Handy–Bessis bounds for a planar rotor in the potential cos φ + 30 cos 4φ

A planar rotor has H = n² + V in units of its rotational constant, with V = cos φ + 30 cos 4φ and n = −i d/dφ on functions of period 2π. Bound the lowest level, E₀.

Bounds, including derived ones, are rounded outwards (lower ones down, upper ones up). Widths come from the printed numbers, and keep two significant digits.

The lowest state has no node, so cₜ = ∫ψ cos tφ dφ are the moments of a positive measure. For a test function h, (H − E)h = R with
  R = −h″ + (cos φ + 30 cos 4φ − E)h.
At E = E₀, ∫Rψ dφ = 0. Taking h = cos tφ gives
  15cₜ₊₄ + 0.5cₜ₊₁ + [t² − E]cₜ + 0.5cₜ₋₁ + 15cₜ₋₄ = 0
With c₀ = 1, in terms of E, c₁, c₂ and c₃,
  c₄ = (E − c₁)/30
  c₅ = (−1 − 2c₁ + 2Ec₁ − c₂ − 30c₃)/30
  c₆ = (−c₁ − 38c₂ + 2Ec₂ − c₃)/30
  c₇ = (−E − 899c₁ − 30c₂ − 540c₃ + 60Ec₃)/900
  c₈ = (−899 − 32E + 2E² + 34c₁ − 4Ec₁ + c₂)/900

Their Toeplitz matrix must be positive. Where that fails, some h has R > 0, which the integral above forbids at E₀. The table has the best bounds found as more moments are used, each with an exactly checked h. Diagonalization guides the search for E. The interval's width is relative to the first excitation energy, E₁ − E₀ ≈ 0.0539.

moments up to | largest parity block | E₀ | width | seconds
harmonic 4 | 3 | [−30.710, 31.320] | 1200 | 0.04
harmonic 6 | 4 | [−30.410, 29.680] | 1100 | 0.03
harmonic 8 | 5 | [−23.073, 0.470] | 440 | 0.04
harmonic 10 | 6 | [−22.886, 0.350] | 430 | 0.05
harmonic 12 | 7 | [−17.556, −13.292] | 79 | 0.05
harmonic 14 | 8 | [−17.497, −13.650] | 71 | 0.07
harmonic 16 | 9 | [−16.458, −15.965] | 9.1 | 0.08
harmonic 20 | 11 | [−16.323, −16.302] | 0.39 | 0.1
harmonic 24 | 13 | [−16.31340, −16.31258] | 0.015 | 0.1
harmonic 28 | 15 | [−16.313000, −16.312976] | 4.5×10⁻⁴ | 0.2
harmonic 32 | 17 | [−16.31298817, −16.31298767] | 9.3×10⁻⁶ | 0.3
harmonic 40 | 21 | [−16.3129879177, −16.3129879175] | 3.7×10⁻⁹ | 0.5

E₀ is concave in the coefficient of cos φ in V, with slope ⟨cos φ⟩. The same method gives E₀ ≥ −16.243441517 at 0.9 and E₀ ≥ −16.382558352 at 1.1. The chords to E₀ ≤ −16.3129879175 at 1 put ⟨cos φ⟩ in [−0.69571, −0.69546], and diagonalization gives −0.69559.

Let E* be the lowest level for V = 0.5 cos φ + 30 cos 4φ. With test functions h,
  R = −h″ + (0.5 cos φ + 30 cos 4φ − E)h
  15cₜ₊₄ + 0.25cₜ₊₁ + [t² − E]cₜ + 0.25cₜ₋₁ + 15cₜ₋₄ = 0
  c₄ = (2E − c₁)/60
  c₅ = (−1 − 4c₁ + 4Ec₁ − c₂ − 60c₃)/60
  c₆ = (−c₁ − 76c₂ + 4Ec₂ − c₃)/60
Moments up to harmonic 40 put E* in [−15.9656127940, −15.9656127936], and E* − E₀ in [0.3473751235, 0.3473751241].